Casimir bounds for Mn₁₀ as a 10-site fragment of the face-centred cubic lattice

Sites 1, 2, 4, 7, 9, 10 are Mn²⁺ (s = 5/2); sites 3, 5, 6, 8 are Mn³⁺ (s = 2). H = Σ J Sᵢ·Sⱼ over 21 bonds (model values, cm⁻¹):
J = 10 on 3–6, 5–8
J = 4 on 1–3, 2–6, 3–4, 3–7, 4–5, 4–6, 4–8, 5–7, 5–9, 6–7, 7–8, 8–10
J = 3 on 1–2, 1–4, 2–4, 4–7, 7–9, 7–10, 9–10
Bound E₀, the lowest of its 2.9×10⁷ energies, by splitting H into solvable pieces.

Bounds, including those in the coupled state's steps, are rounded outwards (lower ones down, upper ones up). Gaps, the slack and its shares come from the printed numbers.

If H is a sum of pieces, E₀ is at least the sum of their lowest eigenvalues. S(A) sums the spins on the sites A, so S(A)² = Σ s(s+1) + 2Σ Sᵢ·Sⱼ. Two such spins of sizes a and b, coupled to c (written a ⊗ b → c), have S(A)·S(B) = [c(c+1) − a(a+1) − b(b+1)]/2. Images are under the 8 symmetries generated by (5 8)(9 10), (1 2)(3 6) and (1 9)(2 10)(3 5)(4 7)(6 8).

Minimizing each bond, E₀ ≥ −7×3×(5/2)×(5/2 + 1) − 12×4×2×(5/2 + 1) − 2×10×2×(2 + 1) = −639.75. That would need S₄·S(1,2,3,5,6,7,8) = −3×8.75 − 4×7 = −54.25, below its minimum −41.25.

A star is a site with some of its neighbours. A linear program shares the couplings among stars:
  4 S₃·S(1,4,6,7) ≥ −4×2×(19/2 + 1) = −84; likewise S₅·S(4,7,8,9), S₆·S(2,3,4,7) and S₈·S(4,5,7,10)
  1.5 S₄·S(1,2,7) ≥ −1.5×(5/2)×(15/2 + 1) = −31.875; likewise S₇·S(4,9,10)
  1.5 S₁·S(2,4) ≥ −1.5×(5/2)×(5 + 1) = −22.5; likewise S₂·S(1,4), S₉·S(7,10) and S₁₀·S(7,9)
  2 S₃·S₆ ≥ −2×2×(2 + 1) = −12; likewise S₅·S₈
Pairs in several pieces get their full J: 2×1.5 = 3 on 1–2, 1–4, 4–7; 2×4 + 2 = 10 on 3–6 (and pairs equivalent by symmetry). So E₀ ≥ −4×84 − 2×31.875 − 4×22.5 − 2×12 = −513.75. No weights do better: ⟨Sᵢ·Sⱼ⟩ = −8.75 on 1–2, 4–7, 9–10; −5 on 1–3, 2–6, 3–4, 3–7, 4–5, 4–6, 4–8, 5–7, 5–9, 6–7, 7–8, 8–10; −6.25 on 1–4, 2–4, 7–9, 7–10; −6 on 3–6, 5–8 obeys all such inequalities at this energy. But it makes S(3,4,6,7)² = 29.5 + 2×(−4×5 − 6 − 8.75) = −40, below its minimum 0.

Adding triangles and tetrahedra:
  (3/4) S(3,4,6,7)² ≥ 0; likewise S(4,5,7,8)²
  (9/16) S₁·S(2,3) ≥ −(9/16)×(5/2)×(9/2 + 1) = −495/64; likewise S₂·S(1,6), S₉·S(5,10) and S₁₀·S(8,9)
  (15/16) S(1,2,4)² ≥ (15/16)×(1/2)×(3/2) = 45/64; likewise S(7,9,10)²
  (9/16) S(1,3,4)² ≥ 0; likewise S(2,4,6)², S(5,7,9)² and S(7,8,10)²
  (37/16) S₃·S(1,6) ≥ −(37/16)×2×(9/2 + 1) = −407/16; likewise S₅·S(8,9), S₆·S(2,3) and S₈·S(5,10)
  (11/16) S(3,4,6)² ≥ (11/16)×(1/2)×(3/2) = 33/64; likewise S(5,7,8)²
  (5/4) S(3,6,7)² ≥ (5/4)×(1/2)×(3/2) = 15/16; likewise S(4,5,8)²
Pairs in several pieces get their full J: 15/8 + 2×9/16 = 3 on 1–2; 37/16 + 9/8 + 9/16 = 4 on 1–3; 15/8 + 9/8 = 3 on 1–4; 3/2 + 11/8 + 9/8 = 4 on 3–4; 5/2 + 2×37/16 + 3/2 + 11/8 = 10 on 3–6; 5/2 + 3/2 = 4 on 3–7; 2×3/2 = 3 on 4–7 (and pairs equivalent by symmetry). Subtract the squares' s(s+1) terms, 13×6 + 17×(35/4) = 907/4. So E₀ ≥ −4×495/64 + 2×45/64 − 4×407/16 + 2×33/64 + 2×15/16 − 907/4 = −2841/8. Bicliques such as S(4,7)·S(3,5,6,8) gain nothing.

S(A)², S(B)² and S(A)·S(B) commute, so mixed pieces are solvable too, bonded or not:
  (13/40) S(1,2,3,4,6)² ≥ (13/40)×(1/2)×(3/2) = 39/160; likewise S(5,7,8,9,10)²
  (41/20) S₃·S(1,4,6,7) + (3/8) S(1,4,6,7)² is least at 2 ⊗ 9/2 → 5/2: (41/20)×(−11) + (3/8)×(99/4) = −2123/160 [4 images]
  (3/5) S₁·S(2,3,4) + (3/20) S(2,3,4)² is least at 5/2 ⊗ 5 → 5/2: (3/5)×(−15) + (3/20)×30 = −9/2 [4 images]
  (1/4) S(1,4)·S(2,3) + (9/40) S(1,4)² − (17/20) S(2,3)² is least at 3 ⊗ 9/2 → 3/2: (1/4)×(−33/2) + (9/40)×12 − (17/20)×(99/4) = −1797/80 [4 images]
  (9/20) S₃·S(1,6) ≥ −(9/20)×2×(9/2 + 1) = −99/20; likewise S₅·S(8,9), S₆·S(2,3) and S₈·S(5,10)
  (6/5) S₄·S(5,8) + (87/40) S(5,8)² is least at 5/2 ⊗ 0 → 5/2: (6/5)×0 + (87/40)×0 = 0 [2 images]
  −(3/4) S₄·S(9,10) + (13/40) S(9,10)² is least at 5/2 ⊗ 2 → 9/2: −(3/4)×5 + (13/40)×6 = −9/5 [2 images]
Pairs in several pieces get their full J: 2×13/20 + 2×3/5 + 2×1/4 = 3 on 1–2; 41/20 + 13/20 + 3/5 + 9/20 + 1/4 = 4 on 1–3; 3/4 + 13/20 + 3/5 + 9/20 + 3/10 + 1/4 = 3 on 1–4; 3/4 + 13/20 + 3/10 − 17/10 = 0 on 1–6; 3/4 − 3/4 = 0 on 1–7; 41/20 + 3/4 + 13/20 + 3/10 + 1/4 = 4 on 3–4; 87/20 + 2×41/20 + 13/20 + 2×9/20 = 10 on 3–6; 41/20 + 6/5 + 3/4 = 4 on 3–7; 4×3/4 = 3 on 4–7 (and pairs equivalent by symmetry). Subtract the squares' s(s+1) terms, (147/20)×(35/4) + (87/10)×6 = 9321/80. So E₀ ≥ 2×39/160 − 4×2123/160 − 4×9/2 − 4×1797/80 − 4×99/20 − 2×9/5 − 9321/80 = −6007/20.

Any state's mean energy bounds E₀ from above. A collinear state with 2, 3, 4, 8, 9 down frustrates 2–4, 3–4, 4–8, 5–7, 6–7, 7–10 and gives −2×40 − 8×20 − 5×18.75 + 2×18.75 + 4×20 = −216.25. In a coupled state Sᵢ acts as gᵢS(A) (projection theorem), with g = 1 at first. Joining A to B adds the energy K times the product S(A)·S(B), where K = Σ J gᵢgⱼ over the bonds between them:
  Align S(2,3) to 9/2: g = 4/9 for s = 2 and 5/9 for s = 5/2.
  Align S(8,9) to 9/2: g = 4/9 for s = 2 and 5/9 for s = 5/2.
  S₅ with S(8,9), 2 ⊗ 9/2 → 5/2: product (8.75 − 6 − 24.75)/2 = −11, K = 10×(4/9) + 4×(5/9) = 20/3, energy −220/3; g scales by (6 − 11)/8.75 = −4/7 and 11/7.
  S(5,8,9) with S₁₀, 5/2 ⊗ 5/2 → 1: product (2 − 8.75 − 8.75)/2 = −7.75, K = 4×(44/63) + 3×(55/63) = 341/63, energy < −41.948; g scales by 1/2 and 1/2.
  S(2,3) with S₆, 9/2 ⊗ 2 → 5/2: product (8.75 − 24.75 − 6)/2 = −11, K = 4×(5/9) + 10×(4/9) = 20/3, energy −220/3; g scales by (24.75 − 11)/8.75 = 11/7 and −4/7.
  S₁ with S(2,3,6), 5/2 ⊗ 5/2 → 1: product (2 − 8.75 − 8.75)/2 = −7.75, K = 3×(55/63) + 4×(44/63) = 341/63, energy < −41.948; g scales by 1/2 and 1/2.
  S₄ with S(5,8,9,10), 5/2 ⊗ 1 → 7/2: product (15.75 − 8.75 − 2)/2 = 2.5, K = 4×(−2/7) + 4×(22/63) = 16/63, energy 40/63; g scales by (8.75 + 2.5)/15.75 = 5/7 and 2/7.
  S(1,2,3,6) with S(4,5,8,9,10), 1 ⊗ 7/2 → 5/2: product (8.75 − 2 − 15.75)/2 = −4.5, K = 3×(1/2)×(5/7) + 3×(55/126)×(5/7) + 4×(22/63)×(5/7) + 4×(−2/7)×(5/7) = 965/441, energy −965/98; g scales by (2 − 4.5)/8.75 = −2/7 and 9/7.
  S(1…6,8,9,10) with S₇, 5/2 ⊗ 5/2 → 0: product (0 − 8.75 − 8.75)/2 = −8.75, K = 4×(−44/441) + 3×(45/49) + 4×(−36/343) + 4×(4/49) + 4×(44/343) + 3×(55/343) + 3×(9/49) > 3.8079, energy < −33.319.
So E₀ ≤ −2×220/3 − 2×41.948 + 40/63 − 965/98 − 33.319 < −273.09, with S = 0.

method | certified E₀ | relative gap to −280.56
21 bonds | ≥ −639.75 | 128%
+ 300 stars | ≥ −513.75 | 83%
+ 16 triangles and tetrahedra | ≥ −355.13 | 27%
+ 37 bicliques | ≥ −355.13 | 27%
22 pieces as above | ≥ −300.35 | 7.1%
best mixed pieces found (0.8 s) | ≥ −299.45 | 6.7%
SDP, ⟨O†O⟩ ≥ 0 for O linear in the spins (12 moments, <0.1 s) | ≥ −332.66 | 19%
SDP, O quadratic (197 moments, 0.2 s) | ≥ −283.45 | 1.0%
collinear | ≤ −216.25 | 23%
coupled | ≤ −273.09 | 2.7%
matrix-product state (80 multiplets kept, S = 0, 1 s) | ≤ −280.56 | 0

Uncertified ⟨Sᵢ·Sⱼ⟩, averaged over images, in the matrix-product state (coupled state in brackets): −6.65 (−6.77) on 1–2, −5.57 (−5.76) on 1–3, −2.07 (−1.51) on 1–4, 0.34 (−0.10) on 3–4, −5.09 (−4.89) on 3–6, −0.47 (0.08) on 3–7, −7.57 (−8.04) on 4–7. The last split's slack, −280.56 + 300.35 = 19.79, divides among its pieces by how far their means in that state (from unrounded correlations) exceed their minima:
piece | mean | minimum | share with images
0.25 S(1,4)·S(2,3) + 0.225 S(1,4)² − 0.85 S(2,3)² | −20.87 | −22.4625 | 32%
1.2 S₄·S(5,8) + 2.175 S(5,8)² | 2.84 | 0 | 29%
2.05 S₃·S(1,4,6,7) + 0.375 S(1,4,6,7)² | −12.69 | −2123/160 | 12%
0.325 S(1,2,3,4,6)² | 1.3 | 39/160 | 11%
−0.75 S₄·S(9,10) + 0.325 S(9,10)² | −1.06 | −1.8 | 7%
0.6 S₁·S(2,3,4) + 0.15 S(2,3,4)² | −4.19 | −4.5 | 6%
0.45 S₃·S(1,6) | −4.80 | −4.95 | 3%